Rydberg blockade on an 8-site patch of the triangular lattice, at detuning Δ = 6

8 atoms sit on a triangular grid of spacing 1 (dots are empty):
   1   2   3
 4   5   6   7
   .   8   .
A radius of 1.3 blockades 13 pairs: 1–2, 1–4, 1–5, 2–3, 2–5, 2–6, 3–6, 3–7, 4–5, 5–6, 5–8, 6–7, 6–8. No such pair may be doubly excited. In units of half the Rabi frequency, H = −Σ σˣᵢ − Δk on the allowed configurations, where k counts excited atoms and Δ = 6. Bound the lowest energy E₀.

Bounds, including those on Hψ/ψ, ⟨k⟩ and the cliques' levels, are rounded outwards (lower ones down, upper ones up). Widths come from the printed bounds.

Keeping the blockade only inside the cliques {1,4,5}, {2,3,6}, {7}, {8} enlarges the space, which can only lower the energy. Each clique is then a superatom whose drive grows as √size, with lowest level −(6 + √(36 + 4×3))/2 > −6.465 and −(6 + √(36 + 4×1))/2 > −6.163, so E₀ ≥ −2×6.465 − 2×6.163 = −25.256.

Off-diagonal elements are ≤ 0, so E₀ ≥ min Hψ/ψ for any ψ > 0 (Barta). The N(k) configurations with k excitations leave at most F(k) atoms free to be excited. Take ψ = 3.1ᵏ. Then Hψ/ψ (last column) is lowest for an excited set that leaves the most free:
k | N | such a set | its free atoms | F | −k/3.1 − 6k − 3.1F ≥
0 | 1 | {} | {1…8} | 8 | −24.8
1 | 8 | {4} | {2,3,6,7,8} | 5 | −21.83
2 | 15 | {4,8} | {2,3,7} | 3 | −21.95
3 | 7 | {2,4,7} | {8} | 1 | −22.07
4 | 1 | {2,4,7,8} | {} | 0 | −25.3
So this ψ gives E₀ ≥ −25.30. From above, ψ = 10.5ᵏ weights the rows by N×110.25ᵏ, mostly k = 3 (6.0%) and k = 4 (93.9%). The unrounded weights give ⟨k⟩ ≥ 3.938, so E₀ ≤ −(6 + 2/10.5)⟨k⟩ ≤ −24.37.

Now let ψ be any function of k. Barta gives E₀ ≥ −24.68 if every ratio r(k) = ψ(k+1)/ψ(k) has F(k)r(k) ≤ 24.68 − 6k − k/r(k−1). Rounding each down:
  r(0) = 24.68/8 → 3.085
  r(1) = (24.68 − 6 − 1/3.085)/5 → 3.671
  r(2) = (24.68 − 12 − 2/3.671)/3 → 4.045
  r(3) = (24.68 − 18 − 3/4.045)/1 → 5.938
and finally 24.68 − 24 − 4/5.938 ≈ 0.0064 ≥ 0. This is a tridiagonal eigenproblem with squared off-diagonals (k+1)F(k) = 8, 10, 9, 4. Rayleigh's upper bound replaces F(k) by its mean (k+1)N(k+1)/N(k), giving 8, 2²×15/8 ≈ 7.50, 3²×7/15 ≈ 4.20, 4²×1/7 ≈ 2.29.

Or each excited atom brings its own factor:
atoms | neighbours | factor | true occupation ≈
4, 7 | 4: {1,5} | 5.96 | 0.97
8 | 8: {5,6} | 5.97 | 0.97
1, 3 | 1: {2,4,5} | 0.31 | <0.0001
2 | 2: {1,3,5,6} | 5.96 | 0.97
5, 6 | 5: {1,2,4,6,8} | 0.11 | <0.0001
Of the 32 configurations, none is worse than the first of these three:
  none excited, all free: −2×0.31 − 3×5.96 − 2×0.11 − 5.97 ≥ −24.690
  {2,4,7,8} excited, none free: −24 − 3/5.96 − 1/5.97 ≥ −24.671
  {8} excited, {1,2,3,4,7} free: −6 − 1/5.97 − 2×0.31 − 3×5.96 ≥ −24.668
So E₀ ≥ −24.690, against −25.30 with one factor.

Barta's and Rayleigh's bounds, each optimized separately, with parameters counted after symmetry and widths relative to the 0.649324 that driving provably gains below −24:
  ψ(k), from the two tridiagonal eigenvalues (4 parameters): [−24.6743, −24.3791], 45%
  a factor per excited atom (5 parameters): [−24.6711, −24.6493], 3.4%
  × a function of k (8 parameters): [−24.6504, −24.6493], 0.17%
  × a factor per free atom (11 parameters): [−24.649340, −24.649324], 0.0025%
  × pair factors at distance 2 in the blockade graph (16 parameters): [−24.649334, −24.649324], 0.0015%
  eigenvector (all 32 configurations): [−24.649325, −24.649324]

Eigenvectors also give E₀ ≥ −23.6761 at Δ = 5.75 and −25.6246 at 6.25. By concavity in Δ, the ground state's ⟨k⟩ lies between 4(24.649324 − 23.6761) = 3.892896 and 4(25.6246 − 24.649324) = 3.901104. So a measurement finds the one maximum independent set with probability ≥ ⟨k⟩ − 3 ≥ 0.892896 (numerically 0.90).